Which of P, Q, G, T1 and T2 are needed: 6 electrons in 6 orbitals of ScCN with its C–N bond stretched to 1.75 Å

ScCN, with its C–N bond stretched from 1.17 to 1.75 Å. It lies along z. We keep 6 electrons in 6 atom-centred combinations of ROHF/def2-SVP orbitals of the triplet, and freeze the other 28. They are 1 = sp(C→N), 2 = sp(N→C), 3 = px(C), 4 = px(N), 5 = s(Sc), 6 = dyz(Sc).

H = Σ h_pq E_pq + ½ Σ (pq|rs)(E_pq E_rs − δ_qr E_ps), where E_pq = a_p†a_q + b_p†b_q, and a and b annihilate up and down electrons. Our bounds are for this finite model, defined by these rounded integrals, with h_pq = h_qp, (pq|rs) = (qp|rs) = (rs|pq) and all others zero. All energies are in millihartree.
h11 = −2202, h22 = −1970, h33 = −1956, h44 = −1715, h55 = −1112, h66 = −1506, h12 = −277, h15 = 5, h25 = −5, h34 = −31
(11|11) = 729, (11|22) = 427, (11|33) = 519, (11|44) = 343, (11|55) = 158, (11|66) = 247, (22|22) = 840, (22|33) = 303, (22|44) = 676, (22|55) = 117, (22|66) = 163, (33|33) = 504, (33|44) = 265, (33|55) = 172, (33|66) = 264, (44|44) = 715, (44|55) = 111, (44|66) = 150, (55|55) = 260, (55|66) = 284, (66|66) = 516
(12|12) = 11, (13|13) = 41, (14|14) = 2, (15|15) = 1, (16|16) = 3, (23|23) = 1, (24|24) = 54, (26|26) = 1, (34|34) = 4, (35|35) = 1, (36|36) = 3, (56|56) = 10
(11|12) = 6, (11|15) = 9, (11|34) = −13, (22|12) = −4, (22|15) = 2, (22|25) = 5, (22|34) = −19, (33|12) = −4, (33|15) = 6, (33|34) = −12, (44|12) = −14, (44|15) = 1, (44|25) = 5, (44|34) = −24, (55|12) = −1, (55|15) = −1, (55|25) = −1, (55|34) = 1, (66|12) = −3, (66|25) = 1, (66|34) = 1
(12|15) = −1, (12|34) = 4, (13|14) = 2, (13|24) = 10, (13|35) = −2, (14|23) = 1, (23|24) = 2

We want the energy E of the lowest triplet to within 3. In which order should the standard conditions be added, and which make others redundant? The variational 2-RDM (two-electron reduced density matrix) lower bound, or bootstrap, is a semidefinite program. Its unknowns are the one- and two-body moments (expectation values), and it minimizes ⟨H⟩ under conditions that the true state meets. The moments that it finds, the minimizer, need not be those of any state. They can be taken real, and averaged over spin rotations and the changes of orbitals' signs that leave H unchanged. For an open shell, averaging over rotations makes the program smaller but the bound weaker. They obey the sum rules ⟨N⟩ = 6, ⟨E_pq N⟩ = 6⟨E_pq⟩ and ⟨S²⟩ = 2. The usual conditions are ⟨O†O⟩ ≥ 0 for every O that removes two electrons (the P condition), adds two (Q) or moves one (G), and each splits into a singlet and a triplet block by the spin of O. We start with Q alone. We leave aside doublet T2, which is by far the largest block. At each step we try several further conditions, and keep the cheapest that meets the target, or else the cheapest that gains at least nine tenths as much as the best.

For orbital 1, say, α1 = a1†a1, β1 = b1†b1, α1′ = 1 − α1, n1 = E11, m1 = 2 − n1, q1 = n1 − 1, S1 is its spin, and s1 projects on single occupation. A configuration lists the number of electrons in each orbital. The upper bound comes from a truncated configuration-interaction (CI) trial state, here CI in the configurations 111111, 112011, 201111, 022011, 021111, 202011, 200211, 110211, 020211, 220011, 002211 and 212001, at −6897.578. Its main configurations, with their weights rounded down, are 111111 33.6%, 112011 25.8%, 201111 16.6%, 022011 12.0%, 021111 5.4%, 202011 4.2%. We build several such states with the help of full CI, which is affordable here, and pick one with a small error. Full CI also guides the search, by showing how much is left to gain. Numbers are computed in floating point unless they are called proved. Proved bounds are rounded outwards. Unproved energies and gains can be off by 1 in their last digit, as we round them so that they add up. Working uses the printed numbers, an expectation value given without working uses the unrounded moments, and a 0 may be a small number rounded.

Step 1. Q alone gives −8866.496, which leaves a gap of 1968.918. We show a few of the moments, rounded, in units of 10⁻³. We mostly pick ones that differ a lot from the trial state's, or that a test below depends on.
moment | meaning | trial state | minimizer
q6 | excess electrons in dyz(Sc) | 0 | −2000
s2 | sp(N→C) singly occupied | 604 | 2655
s6 | dyz(Sc) singly occupied | 1000 | 3000
q2q6 | excess electrons in sp(N→C) times excess electrons in dyz(Sc) | 0 | 8621
S2·S6 | spin correlation of sp(N→C) and dyz(Sc) | −4 | −1121
E21 | an electron from sp(C→N) to sp(N→C) | 939 | 957
E21E43 | electrons from sp(C→N) to sp(N→C) and from px(C) to px(N) | 585 | 0
Against the trial state, the minimizer changes the terms of H that move no electrons by −2054.80. Among the others, it saves most on moving an electron from sp(C→N) to sp(N→C) (−30.10).

To find the numbered tests, we scan thousands of simple inequalities at the minimizer, and pick a few that it breaks, favouring short ones with a large estimated gain.

(1) This tests the spins and occupations of dyz(Sc) with the G operators u = α6′ and v = β6.
⟨u†u⟩ = ⟨α6′⟩ = ⟨½ − ½ q6⟩ = 500 − ½(−2000) = 1500
⟨v†v⟩ = ⟨β6⟩ = ⟨½ + ½ q6⟩ = 500 + ½(−2000) = −500, which is already impossible
⟨u†v⟩ = ⟨β6 − α6β6⟩ = ⟨½ s6⟩ = ½(3000) = 1500
For O = u − v, ⟨O†O⟩ = 1500 + (−500) − 2(1500) = −2000, which is impossible. The trial state gives 0.

(2) X = α2 + β2 + α4 − β6 takes integer values, so X(X − 1) ≥ 0.
⟨½X(X − 1)⟩ = ⟨β6 + α2β2 + α2α4 + β2α4 − α2β6 − β2β6 − α4β6⟩ = −500 + (−1655) + (−328) + (−328) − 1865 − 1118 − (−500) = −5294, which is impossible. The trial state gives 277.

Erdahl's T1 condition is ⟨O†O + OO†⟩ ≥ 0 for any sum O of products of three annihilators. The three-body terms cancel. T2 is like T1, but for products of a creator followed by two annihilators. Doublet or quartet limits O to that spin.
A condition's cost is its number of Lagrange multipliers: one for an equation or inequality, and r(r + 1)/2 for each spin block with r rows, which makes 2034 for P, Q and G. Its least eigenvalue is that of its matrix at the current minimizer, in the moments' units, with a row for each distinct product of operators. Its gain is the rise in the bound when we add it and solve again.
condition | cost | least eigenvalue | gain
singlet P | 231 | −2000 | 1026.628
triplet P | 120 | −500 | 803.537
singlet G | 666 | −6000 | 1884.554
triplet G | 666 | −2667 | 927.722
doublet T1 | 2485 | −2000 | 1625.595
quartet T1 | 210 | −500 | 831.714
quartet T2 | 4095 | −2667 | 1303.960
We keep singlet G, and the gap falls to 84.364.

Step 2.
moment | meaning | trial state | minimizer
q2 | excess electrons in sp(N→C) | −44 | −373
q2q4 | excess electrons in sp(N→C) times excess electrons in px(N) | −88 | −30
S1·S2 | spin correlation of sp(C→N) and sp(N→C) | −449 | −990
S3·S4 | spin correlation of px(C) and px(N) | −414 | 40
E21 | an electron from sp(C→N) to sp(N→C) | 939 | 1199

(3) This tests the spins and occupations of sp(C→N) and sp(N→C) with the P operators u = a1b2 and v = b1a2.
⟨u†u⟩ = ⟨α1β2⟩ = ⟨¼ + ¼ q1 + ¼ q2 + ¼ q1q2 − ⅓ S1·S2⟩ = 250 + ¼(−228) + ¼(−373) + ¼(−279) − ⅓(−990) = 360
⟨v†v⟩ = ⟨β1α2⟩ = ⟨¼ + ¼ q1 + ¼ q2 + ¼ q1q2 − ⅓ S1·S2⟩ = 250 + ¼(−228) + ¼(−373) + ¼(−279) − ⅓(−990) = 360
⟨u†v⟩ = ⟨−a1†b2†b1a2⟩ = ⟨⅔ S1·S2⟩ = ⅔(−990) = −660
For O = u + v, ⟨O†O⟩ = 360 + 360 + 2(−660) = −600, which is impossible. The trial state gives 3.3.

(4) This tests the spins and occupations of sp(C→N), sp(N→C) and px(N) with the T2 operators u = b4†a1b2 and v = b4†b1a2, writing (u,v) for ⟨u†v + vu†⟩.
(u,u) = ⟨α1β2β4′ + α1′β2′β4⟩ = ⟨¼ + ¼ q1q2 − ¼ q1q4 − ¼ q2q4 − ⅓ S1·S2 + ⅓ S1·S4 − ⅓ S2·S4⟩ = 250 + ¼(−279) − ¼(50) − ¼(−30) − ⅓(−990) + ⅓(−201) − ⅓(22) ≈ 431
(v,v) = ⟨β1α2β4′ + β1′α2′β4⟩ = ⟨¼ + ¼ q1q2 − ¼ q1q4 − ¼ q2q4 − ⅓ S1·S2 − ⅓ S1·S4 + ⅓ S2·S4⟩ = 250 + ¼(−279) − ¼(50) − ¼(−30) − ⅓(−990) − ⅓(−201) + ⅓(22) ≈ 580
(u,v) = ⟨−a1†b2†b1a2⟩ = ⟨⅔ S1·S2⟩ = ⅔(−990) = −660
For O = u + v, (O,O) = 431 + 580 + 2(−660) = −309, which is impossible. The trial state gives 4.

condition | cost | least eigenvalue | gain
singlet P | 231 | −237 | 38.871
triplet P | 120 | −301 | 59.836
triplet G | 666 | −737 | 74.444
doublet T1 | 2485 | −277 | 72.592
quartet T1 | 210 | −298 | 63.840
quartet T2 | 4095 | −861 | 75.146
We keep triplet G, and the gap falls to 9.920.

Step 3. The unit is now 10⁻⁴.
moment | meaning | trial state | minimizer
s4 | px(N) singly occupied | 5575 | 6146
S3·S6 | spin correlation of px(C) and dyz(Sc) | 137 | 697
S4·S5 | spin correlation of px(N) and s(Sc) | −93 | −1037
E42² | a pair from sp(N→C) to px(N) | −169 | −529
E43m3 | an electron from px(C) to px(N), times holes in px(C) | 1458 | 1050

(5) This tests the amplitude for moving an electron from px(C) to px(N) with the T1 operators u = a3b3a4 and v = a3a4b4.
(u,u) = ⟨α3β3α4 + α3′β3′α4′⟩ = ⟨½ − ½ s3 + ½ q3q4⟩ = 5000 − ½(5745) + ½(−3994) = 130.5
(v,v) = ⟨α3α4β4 + α3′α4′β4′⟩ = ⟨½ − ½ s4 + ½ q3q4⟩ = 5000 − ½(6146) + ½(−3994) = −70, which is already impossible
(u,v) = ⟨b4†b3 − b4†b3α3 − b4†b3α4⟩ = ⟨−½ E43n4 + ½ E43m3⟩ = −½(1542) + ½(1050) = −246
For O = u + v, (O,O) = 130.5 + (−70) + 2(−246) = −431.5, which is impossible. The trial state gives 14.7.

(6) An odd number of electrons in sp(C→N), sp(N→C) and px(C) leaves a net spin. With Y = q1 + q2 + q3 + 2 q4 and T = S1 + S2 + S3, Y + 2Tz is odd, so its square is at least 1, and averaging over rotations gives 3Y² + 4T² ≥ 3.
⟨Y²⟩ = ⟨7 − s1 − s2 − s3 − 4 s4 + 2 q1q2 + 2 q1q3 + 4 q1q4 + 2 q2q3 + 4 q2q4 + 4 q3q4⟩ = 3739
⟨T²⟩ = ⟨¾ s1 + ¾ s2 + ¾ s3 + 2 S1·S2 + 2 S1·S3 + 2 S2·S3⟩ = 4240
⟨3Y² + 4T² − 3⟩ = 3(3739) + 4(4240) − 30000 = −1823, which is impossible. The trial state gives 2.2.

condition | cost | least eigenvalue | gain
singlet P | 231 | −545 | 3.437
triplet P | 120 | −22 | 0.289
doublet T1 | 2485 | −556 | 5.974
quartet T1 | 210 | −76 | 0.363
quartet T2 | 4095 | −121 | 2.235
The last addition has cut the gain of triplet P from 59.836 to 0.289. We keep doublet T1, and the gap falls to 3.946.

Step 4.
moment | meaning | trial state | minimizer
s4 | px(N) singly occupied | 5575 | 5743
q5q6 | excess electrons in s(Sc) times excess electrons in dyz(Sc) | 0 | −49
S3·S6 | spin correlation of px(C) and dyz(Sc) | 137 | 357
S4·S6 | spin correlation of px(N) and dyz(Sc) | −141 | −351
E51 | an electron from sp(C→N) to s(Sc) | −41 | −397
Against the trial state, the minimizer changes the terms of H that move no electrons by −9.19. Among the others, it saves most on moving an electron from sp(C→N) to s(Sc) (−1.55).

(7) X = q5 + q6, the electrons in s(Sc) and dyz(Sc) less 2, takes integer values, so X² ≥ X.
⟨X⟩ = ⟨q5 + q6⟩ = 67 + 49 = 116
⟨X²⟩ = ⟨2 − s5 − s6 + 2 q5q6⟩ = 20000 − 9917 − 9951 + 2(−49) = 34
⟨½X(X − 1)⟩ = ½(34) − ½(116) = −41, which is impossible. The trial state gives 1.3.

(8) This tests the amplitude for moving an electron from px(C) to px(N) with the P operators u = a4b4, v = a3b4 and w = a3b3.
⟨u†u⟩ = ⟨α4β4⟩ = ⟨½ + ½ q4 − ½ s4⟩ = 154
⟨v†v⟩ = ⟨α3β4⟩ = ⟨¼ + ¼ q3 + ¼ q4 + ¼ q3q4 − ⅓ S3·S4⟩ = 2804
⟨w†w⟩ = ⟨α3β3⟩ = ⟨½ + ½ q3 − ½ s3⟩ = 4056
⟨u†v⟩ = ⟨a4†a3β4⟩ = ⟨½ E43n4⟩ = 730
⟨u†w⟩ = ⟨a4†b4†b3a3⟩ = ⟨½ E43²⟩ = 734
⟨v†w⟩ = ⟨b4†b3α3⟩ = ⟨½ E43 − ½ E43m3⟩ = 3173
For O = 7u − 3v + w, ⟨O†O⟩ = 49(154) + 9(2804) + 4056 − 42(730) + 14(734) − 6(3173) = −2584, which is impossible. The trial state gives 345.

condition | cost | least eigenvalue | gain
singlet P | 231 | −54 | 0.590
triplet P | 120 | −3.6 | 0.010
quartet T1 | 210 | −19 | 0.386
quartet T2 | 4095 | −21 | 0.307
We keep singlet P, and the gap falls to 3.356.

Step 5.
moment | meaning | trial state | minimizer
q2q4 | excess electrons in sp(N→C) times excess electrons in px(N) | −883 | −947
S1·S2 | spin correlation of sp(C→N) and sp(N→C) | −4490 | −4537
S3·S6 | spin correlation of px(C) and dyz(Sc) | 137 | 311
S4·S6 | spin correlation of px(N) and dyz(Sc) | −141 | −322
E51 | an electron from sp(C→N) to s(Sc) | −41 | −402

(9) This tests a diagonal element of T1 on sp(C→N), sp(N→C) and px(N), with u = a1a2a4.
(u,u) = ⟨α1α2α4 + α1′α2′α4′⟩ = ⟨¼ + ¼ q1q2 + ¼ q1q4 + ¼ q2q4 + ⅓ S1·S2 + ⅓ S1·S4 + ⅓ S2·S4⟩ = 2500 + ¼(−3881) + ¼(922) + ¼(−947) + ⅓(−4537) + ⅓(−351) + ⅓(301) = −5.5, which is impossible. The trial state gives 0.1.

condition | cost | least eigenvalue | gain
triplet P | 120 | 5.1 | 0.000
quartet T1 | 210 | −9.8 | 0.171
quartet T2 | 4095 | −10 | 0.205
We keep quartet T2, and the gap falls to 3.151.

We stop here, at our limit of five steps.

The bound falls short of the target.

T2′ extends T2 by letting each of its two squares add its own single annihilators, on any of the same orbitals, to O.
We are left with singlet Q, triplet Q, singlet G, triplet G, doublet T1, singlet P and quartet T2, which cost 8494 and leave 3.151. For comparison, P, Q and G leave 6.132, and all nine blocks leave 3.131. Adding all of T2′ to those, at a cost of 30201, would leave 1.531.

For the member of the multiplet with Sz = S, which S₊ annihilates, instead of the average over rotations, P, Q and G alone would cost 5772 and leave an energy gap of 4.711.

For the conditions that we kept, the Lagrange multipliers write H as a constant plus terms with nonnegative expectation values (a sum-of-squares certificate, too long to print). Rounding them and the trial state, checking in exact arithmetic and rounding the result outwards proves −6900.730 ≤ E ≤ −6897.577.
Evaluating the certificate in the trial state shows where the remaining gap is, rounded so as to add up: 0.183 in singlet Q, 2.237 in singlet G, 0.012 in triplet G, 0.262 in doublet T1, 0.241 in singlet P and 0.216 in quartet T2. The other condition has under 0.001. Full CI gives −6898.243, so 0.665 of the gap is the trial state's own error.